A moment hierarchy for spins 1/2 on a polyhedron of 23 triangles and 3 pentagons

All 18 sites have spin s = 1/2. H = Σ J Sᵢ·Sⱼ over 42 bonds:
J = 1 on the path 1–2–…–18, 1–5, 1–8, 2–4, 2–5, 2–8, 3–8, 3–16, 4–13, 5–12, 5–13, 6–11, 6–12, 7–9, 7–11, 8–16, 9–11, 9–15, 9–16, 10–12, 12–14, 13–17, 13–18, 14–18, 15–18, 16–18
It has 262,144 states and 6 site symmetries. Enclose its ground-state energy E₀.

Bounds are rounded outwards (lower ones down, upper ones up). Gaps and percentages come from the printed bounds.

Luttinger–Tisza. As a matrix, J + diag(μ) ⪰ 0 for μ = 1.6 on {1,10,17}, 2.04 on {2,11,18}, 1.81 on {3,4,6,7,14,15} and 3 on {5,8,9,12,13,16}. Then H + ½Σ μSᵢ² is a sum of squares, and E₀ ≥ −½Σ μ s(s+1) = −½(3×1.6×0.75 + 3×2.04×0.75 + 6×1.81×0.75 + 6×3×0.75) ≥ −14.9175. With s² instead, unentangled states have ⟨H⟩ ≥ −4.9725.

Or split H into solvable pieces and their symmetry images, and add up the minima. S(A) sums the spins on the sites A:
  0.5 S₅·S(1,2,4,6,13) ≥ −0.5×(1/2)×(5/2 + 1) = −0.875 [6 images]
  0.25 S(1,2,5)² ≥ 0.25×(1/2)×(3/2) = 0.1875; likewise S(1,2,8)², S(9,10,11)², S(10,11,12)², S(13,17,18)² and S(16,17,18)²
  0.5 S(2,3,4)² ≥ 0.5×(1/2)×(3/2) = 0.375; likewise S(6,7,11)² and S(14,15,18)²
  0.25 S(3,8,16)² ≥ 0.25×(1/2)×(3/2) = 0.1875; likewise S(4,5,13)², S(5,6,12)², S(7,8,9)², S(9,15,16)² and S(12,13,14)²
Pairs in several pieces get their full J: 2×0.5 = 1 on 1–2, 1–5, 2–5, 3–8, 3–16, 5–12 (and pairs equivalent by symmetry). Subtract the squares' s(s+1) terms, 13.5×0.75 = 10.125. So E₀ ≥ −6×0.875 + 6×0.1875 + 3×0.375 + 6×0.1875 − 10.125 = −12. Luttinger–Tisza's optimum would make 0.5 S(2,3,4)² ≈ 0.13, below its minimum.

From above, couple spins of sizes a and b to c (a ⊗ b → c), step by step. In a coupled state Sᵢ acts as gᵢS(A) (projection theorem), with g = 1 at first. Joining A to B adds the energy K times the product S(A)·S(B), where K = Σ J gᵢgⱼ over the bonds between them:
  Align S(4,8) to 1: g = 1/2.
  Align S(5,7) to 1: g = 1/2.
  Align S(9,12) to 1: g = 1/2.
  Align S(10,11) to 1: g = 1/2, inner bonds 1×0.25 = 0.25.
  Align S(13,16) to 1: g = 1/2.
  Align S(17,18) to 1: g = 1/2, inner bonds 1×0.25 = 0.25.
  S₁₄ with S₁₅, 1/2 ⊗ 1/2 → 0: product (0 − 0.75 − 0.75)/2 = −0.75, K = 1, energy −0.75.
  S₃ with S(4,8), 1/2 ⊗ 1 → 1/2: product (0.75 − 0.75 − 2)/2 = −1, K = 2×1×(1/2) = 1, energy −1; g scales by (0.75 − 1)/0.75 = −1/3 and 4/3.
  S₁ with S(3,4,8), 1/2 ⊗ 1/2 → 1: product (2 − 0.75 − 0.75)/2 = 0.25, K = 1×(2/3) = 2/3, energy 1/6; g scales by 1/2 and 1/2.
  S(5,7) with S₆, 1 ⊗ 1/2 → 1/2: product (0.75 − 2 − 0.75)/2 = −1, K = 2×1×(1/2) = 1, energy −1; g scales by (2 − 1)/0.75 = 4/3 and −1/3.
  S(9,12) with S(10,11), 1 ⊗ 1 → 0: product (0 − 2 − 2)/2 = −2, K = 4×1×(1/2)×(1/2) = 1, energy −2.
  S(1,3,4,8) with S(5,6,7), 1 ⊗ 1/2 → 1/2: product (0.75 − 2 − 0.75)/2 = −1, K = 1×(1/2)×(2/3) + 2×1×(1/3)×(2/3) = 7/9, energy −7/9; g scales by (2 − 1)/0.75 = 4/3 and −1/3.
  S(13,16) with S(17,18), 1 ⊗ 1 → 0: product (0 − 2 − 2)/2 = −2, K = 4×1×(1/2)×(1/2) = 1, energy −2.
  S(1,3…8) with S₂, 1/2 ⊗ 1/2 → 0: product (0 − 0.75 − 0.75)/2 = −0.75, K = 1×(2/3) + 2×1×(−2/9) + 2×1×(4/9) = 10/9, energy −5/6.
So E₀ ≤ 2×0.25 − 0.75 − 2×1 + 1/6 − 2×2 − 7/9 − 5/6 = −277/36, with S = 0.

Matrix-product states of spin 0 keeping 10, 30, 100 and 126 multiplets (3 s) certify E₀ ≤ −8.5517, −8.5782, −8.5879 and −8.5879. From below, minimize ⟨H⟩ over moments that obey ⟨O†O⟩ ≥ 0 for O in a growing span of operators, and two commutator conditions that any ground state meets. Quadratics are Sᵢ·Sⱼ, Sᵢ×Sⱼ and the symmetric traceless tensors SᵢᵃSⱼᵇ. Gaps are relative to the best trial energy, −8.5879:
  the identity and the 18 spins, which is Luttinger–Tisza with the best μ (29 moments, <0.1 s): E₀ ≥ −14.8754, gap 73%
  + quadratics on the 42 bonds (373 moments, 0.2 s): E₀ ≥ −9.7070, gap 13%
  + quadratics on 111 pairs within distance 2 (1468 moments, 4 s): E₀ ≥ −9.4260, gap 9.8%
  + quadratics on all 153 pairs (1589 moments, 8 s): E₀ ≥ −9.3205, gap 8.5%
  + ⟨[H, Sᵢ·Sⱼ×Sₖ]⟩ = 0 (1589 moments, 7 s): E₀ ≥ −9.2740, gap 8.0%
  + ⟨[O†, [H, O]]⟩ ≥ 0 (1589 moments, 43 s): E₀ ≥ −9.1935, gap 7.1%
So −0.51075 ≤ E₀/18 ≤ −0.47710. Entanglement gains at least −4.9725 + 8.5879 = 3.6154, and the enclosure's width, 0.6056, is 17% of that.

The quadratics gain 5.5549 in reaching −9.3205. That bound falls to −9.4930 (3% of the gain lost) without Sᵢ·Sⱼ, falls to −9.4827 (3% of the gain lost) without Sᵢ×Sⱼ and falls to −9.3429 (under 1% of the gain lost) without the tensors.

Uncertified mean ⟨Sᵢ·Sⱼ⟩ in the last relaxation (trial state in brackets), for 45 of the 153 pairs:
  distance 1: −0.159 (−0.037) on 3 pairs like 1–2, −0.340 (−0.359) on 6 pairs like 1–5, −0.212 (−0.140) on 6 pairs like 2–3, −0.164 (−0.230) on 6 pairs like 2–5, −0.287 (−0.380) on 3 pairs like 3–4, −0.194 (−0.193) on 6 pairs like 3–8, −0.281 (−0.206) on 6 pairs like 3–16
  distance 2: 0.076 (0.037) on 6 pairs like 1–3
  distance 3: −0.091 (−0.087) on 3 pairs like 1–10
The pieces' gap of 40% arises as the trial state's unrounded correlations give 0.5 S₅·S(1,2,4,6,13) ≈ −0.54 against −0.875, 0.25 S(1,2,5)² ≈ 0.25 against 0.1875, 0.5 S(2,3,4)² ≈ 0.47 against 0.375 and 0.25 S(3,8,16)² ≈ 0.32 against 0.1875.

With ⟨H⟩ at most the trial energy, quadratics and commutators certify that in any ground state ⟨Sᵢ·Sⱼ⟩, averaged over the 3 pairs like 1–2, is in [−0.635, 0.25], which leaves its sign open. Likewise S(S+1) ≤ 5.3, so the total spin is at most 1.